Two qubits with XY exchange, and two modes with rotating-wave and quadrature coupling

With Pauli matrices X, Y, Z and untruncated oscillators a and b, in units of a's quantum,
H = −0.25(X₁X₂ + Y₁Y₂) + a†a + b†b + [(0.4X₁ − 0.4iY₁)a† + h.c.] + [(0.5iY₁ + 0.25iY₂)b† + h.c.].
Bound the ground energy E from below, by sums of squares and by constraints on the ground state's moments.

Bounds are rounded outwards (lower ones down, upper ones up). Gaps and percentages come from the printed numbers, unless stated otherwise.

H is real and commutes with Z₁Z₂(−1)^(a†a + b†b). A Ritz state with up to 10 quanta gives E ≤ −1.12030749, which is S ≈ 0.620 below the uncoupled level at −0.500. Dropping the squares A†A with A = 0.4X₁ − 0.4iY₁ + a and A†A with A = 0.5iY₁ + 0.25iY₂ + b leaves −0.6325 − 0.32Z₁ − 0.25X₁X₂ − 0.5Y₁Y₂, so E ≥ −1.4480, a gap of 0.53 S.

Any other squares A†A may be dropped too, if what remains acts on the qubits alone. Letting A combine a, a†, b, b† and qubit operators of the same symmetry gives −1.1990, closing 76% of that gap. Further terms in A, the best pair first, with the runners-up in brackets:
Z₁a and Z₁a†: −1.1644, 87% closed (in their place, the pair with Z₁Z₂b would reach about −1.1653 and that with X₁X₂b −1.1661).
X₁X₂b and X₁X₂b†: −1.1355, 95% closed (in their place, the pair with Z₁Z₂b would reach about −1.1383 and that with iY₁X₂b −1.1518).
Y₁Y₂b and Y₁Y₂b†: −1.1333, 96% closed (in their place, the pair with Z₁Z₂a would reach about −1.1342 and that with X₁X₂a −1.1343).
iY₁X₂b and iY₁X₂b†: −1.1318, 96% closed (in their place, the pair with Z₂b would reach about −1.1322 and that with Z₁Z₂b −1.1324).
Z₁b and Z₁b†: −1.1282, 98% closed (in their place, the pair with iX₁Y₂b would reach about −1.1297 and that with Y₁Y₂a −1.1302).

Pruned and rounded, such a certificate is H = R + Σ Qᵢⱼvᵢ†vⱼ, with Q positive semidefinite and given by its lower triangle:
v = (X₁, iY₁, X₂, iY₂, X₁Z₂, b, b†, Z₁a, Z₁a†),
Q = [0.165; −0.026, 0.459; −0.023, −0.048, 0.011; −0.015, 0.009, 0.014, 0.136; −0.013, −0.136, 0.021, 0.032, 0.052; 0.002, 0.384, −0.018, 0.294, −0.047, 0.954; −0.002, −0.116, 0.018, 0.044, 0.047, 0, 0.046; −0.367, 0.267, 0.022, −0.023, −0.05, 0.043, −0.07, 0.947; 0.033, 0.133, −0.022, −0.023, −0.05, 0.07, −0.043, 0, 0.053].
Expanding reproduces H's terms with oscillators, for example:
X₁a: 0.267 + 0.133 = 0.4
iY₁a: 0.367 + 0.033 = 0.4
iY₁b: −0.384 − 0.116 = −0.5
iY₂b: −0.294 + 0.044 = −0.25
a†a: 0.947 + 0.053 = 1
b†b: 0.954 + 0.046 = 1
X₁b: 0.002 − 0.002 = 0
X₂b: −0.018 + 0.018 = 0
iY₁Z₂a: 0.05 − 0.05 = 0
Z₁X₂a: 0.022 − 0.022 = 0
What remains is R = −0.922 − 0.052Z₁ + 0.054Z₂ − 0.268(X₁X₂ + Y₁Y₂) − 0.272Z₁Z₂, whose lowest eigenvalue gives E ≥ −1.197. This short version closes 77% of the first gap.

Allowing every A that is linear in the oscillators is the same as minimizing ⟨H⟩ over moments of degree 2 with all ⟨A†A⟩ ≥ 0, and gives −1.1250. An eigenstate also has ⟨[H, O]⟩ = 0, which that optimum violates. Of the most violated cases, these four gain most, with shares from unrounded bounds:
[H, iY₁Z₂b] = 0.5Z₂ − 0.25iY₁X₂ + 0.5X₂b − iY₁Z₂b − 0.8(Z₁Z₂ab + Z₁Z₂a†b) + 0.5i(Y₁X₂b² − Y₁X₂b†b) has the mean 0.090. Imposed alone, it closes 51% of what is left.
[H, iZ₁Y₂b] = 0.25Z₁ − 0.5iX₁Y₂ + 0.5X₁b − iZ₁Y₂b − 0.8i(X₁Y₂ab − X₁Y₂a†b) + 0.8(Y₁Y₂ab + Y₁Y₂a†b) + i(X₁Y₂b² − X₁Y₂b†b) has the mean −0.084. Imposed alone, it closes 33% of what is left.
[H, X₂b] = 0.25Z₂ − 0.5iY₁X₂ − X₂b + 0.5iY₁Z₂b − 0.5(Z₂b² − Z₂b†b) has the mean −0.089. Imposed alone, it closes 32% of what is left.
[H, X₁b] = 0.5Z₁ − 0.25iX₁Y₂ − X₁b + 0.5iZ₁Y₂b + 0.8(Z₁ab − Z₁a†b) − Z₁b² + Z₁b†b has the mean 0.088. Imposed alone, it closes 15% of what is left.
A ground state has ⟨O†[H, O]⟩ ≥ 0 as well, since O cannot lower its energy. The cases that limit the fourth moments are
O = a²: ⟨0.8X₁a†²a − 0.8iY₁a†²a + 2a†²a²⟩ ≤ 0.
O = ab: ⟨0.5iY₁a†b†a + 0.25iY₂a†b†a + 0.4X₁a†b†b − 0.4iY₁a†b†b + 2a†b†ab⟩ ≤ 0.
O = b²: ⟨iY₁b†²b + 0.5iY₂b†²b + 2b†²b²⟩ ≤ 0.

In the table O runs over the products whose commutator fits the degree, and ⟨Oᵢ†[H, Oⱼ]⟩ is a positive matrix.
constraints | moments | lower bound | gap/S | time
degree 2: squares | 65 | −1.1250 | 0.0076 | 20 ms
and [H, O] | 65 | −1.1214 | 0.0018 | 20 ms
and O†[H, O] | 65 | −1.1214 | 0.0018 | 40 ms
degree 4: squares alone | 291 | −1.1250 | 0.0076 | 0.2 s
and O†[H, O] for O = a², ab, b² | 291 | −1.12045 | 2.3e-4 | 0.2 s
and [H, O] | 291 | −1.120321 | 2.2e-5 | 0.3 s
and O†[H, O] | 291 | −1.12030751* | 3.2e-8 | 0.9 s
*Proved, but the solver was too inaccurate to tell whether these constraints give more.
Squares of degree 4 alone gain nothing, as their quartic terms cannot cancel. The solver's residuals are bounded with the ground state's ‖aᵏψ‖ ≤ 0.8ᵏ and ‖bᵏψ‖ ≤ 0.75ᵏ, which follow from taking those powers for O. Maximizing ⟨H⟩ under the last row's constraints gives E ≤ −1.1203074 with no trial state.

With ⟨H⟩ held below the Ritz bound, the sixth row encloses these moments of the equal mixture of ground states:
moment | first row's optimum (uncertified) | proved
⟨X₁X₂⟩ | 0.476 | [0.4497, 0.4503]
⟨Y₁Y₂⟩ | 0.940 | [0.9329, 0.9332]
⟨X₁a⟩ | −0.151 | [−0.1642, −0.1640]
⟨iY₁a⟩ | −0.330 | [−0.3280, −0.3278]
⟨iY₁b⟩ | 0.621 | [0.5985, 0.5988]
⟨iY₂b⟩ | 0.632 | [0.6165, 0.6169]
⟨a²⟩ | −0.072 | [−0.0656, −0.0654]
⟨a†a⟩ | 0.133 | [0.1322, 0.1323]
⟨b†b⟩ | 0.417 | [0.3937, 0.3941]